Sharing the kinetic energy among the terms of the potential 4r + 2r^(3/2) + r²

In the continuum in three dimensions, H = −∇² + V(r) (ħ = 1, mass ½), with V(r) = 4r + 2r^(3/2) + r². Bound the lowest level E for ℓ = 0, ℓ = 2 and ℓ = 4 by splitting H into three one-term problems. Errors, in brackets, are relative to the kinetic energy.

Bounds are rounded outwards (lower ones down, upper ones up), and the scaled levels ε are rounded down. Errors come from the printed numbers.

Give each term a share x of T = −∇². The lowest level of a sum is at least the sum of the lowest levels, which by scaling are 4^(2/3) x^(1/3) ε for 4r, 2^(4/7) x^(3/7) ε for 2r^(3/2) and √x ε for r². Each ε is the level for coefficients of unit size. It depends on λ, where the centrifugal term is (λ² − ¼)/r². For r², ε = 2 + 2λ. Validated node counts bound ε from below in the other cases. The best shares make ⟨T⟩ equal in the pieces' own ground states. Next, λ²/r² can have its own shares y, so that a piece's kinetic part is proportional to x(−d²/dr² − 1/(4r²)) + yλ²/r², and its own λ is λ√(y/x). The best y make the pieces agree on ⟨1/r²⟩ too. Moments are uncertified, as is a piece's slack, which is its energy in the true state minus its lowest level. Errors are measured from the middle of the true level's interval.

For ℓ = 0, λ = 0.5, and the true level has 8.42987 < E < 8.42988, ⟨T⟩ ≈ 3.28 and ⟨1/r²⟩ ≈ 4.59. With ε = 2.3381, 2.70809 and 3, equal shares give 4.0850 + 2.5130 + 1.7321, or E ≥ 8.330 (3.0%), and ⟨T⟩ ≈ 4.09, 3.23 and 2.60. Shares 0.464, 0.326 and 0.21 give 4.56116 + 2.48920 + 1.37477, or E ≥ 8.4251 (0.15%), with ⟨T⟩ ≈ 3.28, 3.27 and 3.27, and ⟨1/r²⟩ ≈ 4.73, 4.52 and 4.36. With both kinds of share:
term | x | y | own λ | ε | level | ⟨1/r²⟩ | share of slack
4r | 0.45 | 0.493 | 0.52334 | 2.36429 | 4.56539 | 4.59 | 46%
2r^(3/2) | 0.33 | 0.317 | 0.49005 | 2.69212 | 2.48748 | 4.59 | 4%
r² | 0.22 | 0.19 | 0.46466 | 2.92932 | 1.37397 | 4.59 | 50%
This sums to E ≥ 8.4268 (0.094%), so y removes 36% of the error. The radial function exp(−½(r/b)²) has ⟨H⟩ ≈ 1.5/b² + 4.51352b + 2.55691b^(3/2) + 1.5b². At b = 0.676 that is 3.2824 + 3.0511 + 1.4211 + 0.6855, so E ≤ 8.441 (0.34%). The radial function exp(−½(r/b)^1.8) has ⟨H⟩ ≈ 1.24121531/b² + 4.94211b + 2.94511b^(3/2) + 1.82293b². At b = 0.615 that is 3.28169 + 3.03940 + 1.42041 + 0.68948, so E ≤ 8.4310 (0.034%).

For ℓ = 2, λ = 2.5, and the true level has 16.802962 < E < 16.802963, ⟨T⟩ ≈ 6.72 and ⟨1/r²⟩ ≈ 0.783. With ε = 4.24818, 5.70515 and 7, equal shares give 7.42225 + 5.29424 + 4.04145, or E ≥ 16.757 (0.68%), and ⟨T⟩ ≈ 7.42, 6.81 and 6.06. Shares 0.387, 0.341 and 0.272 give 7.80093 + 5.34609 + 3.65075, or E ≥ 16.7977 (0.078%), with ⟨T⟩ ≈ 6.72, 6.72 and 6.71, and ⟨1/r²⟩ ≈ 0.797, 0.781 and 0.767. With both kinds of share:
term | x | y | own λ | ε | level | ⟨1/r²⟩
4r | 0.35 | 0.4 | 2.6726 | 4.39185 | 7.79908 | 0.784
2r^(3/2) | 0.35 | 0.339 | 2.4604 | 5.64882 | 5.35273 | 0.783
r² | 0.3 | 0.261 | 2.3318 | 6.66368 | 3.64985 | 0.783
This sums to E ≥ 16.8016 (0.020%), so y removes 74% of the error. The radial function r² exp(−½(r/b)^1.9) has ⟨H⟩ ≈ 3.084359/b² + 7.682816b + 5.477992b^(3/2) + 3.97427b². At b = 0.678 that is 6.709738 + 5.208949 + 3.058200 + 1.826908, so E ≤ 16.80380 (0.012%).

For ℓ = 4, λ = 4.5, and the true level has 24.328736 < E < 24.328737, ⟨T⟩ ≈ 9.89 and ⟨1/r²⟩ ≈ 0.404. With ε = 5.79442, 8.45069 and 11, equal shares give 10.1238 + 7.8420 + 6.3509, or E ≥ 24.316 (0.13%), and ⟨T⟩ ≈ 10.1, 10.1 and 9.53. Shares 0.345, 0.345 and 0.31 give 10.24054 + 7.95851 + 6.12454, or E ≥ 24.3235 (0.053%), with ⟨T⟩ ≈ 9.89, 9.89 and 9.88, and ⟨1/r²⟩ ≈ 0.409, 0.404 and 0.399. With both kinds of share:
term | x | y | own λ | ε | level | ⟨1/r²⟩
4r | 0.31 | 0.353 | 4.8020 | 6.00961 | 10.248812 | 0.405
2r^(3/2) | 0.34 | 0.345 | 4.5330 | 8.49457 | 7.949939 | 0.404
r² | 0.35 | 0.302 | 4.1801 | 10.3601 | 6.129118 | 0.404
This sums to E ≥ 24.32786 (0.0089%), so y removes 83% of the error. The radial function r⁴ exp(−½(r/b)^1.9) has ⟨H⟩ ≈ 4.7437926/b² + 9.8656052b + 7.8883858b^(3/2) + 6.3795576b². At b = 0.693 that is 9.8777772 + 6.8368644 + 4.5508026 + 3.0637762, so E ≤ 24.32923 (0.0050%).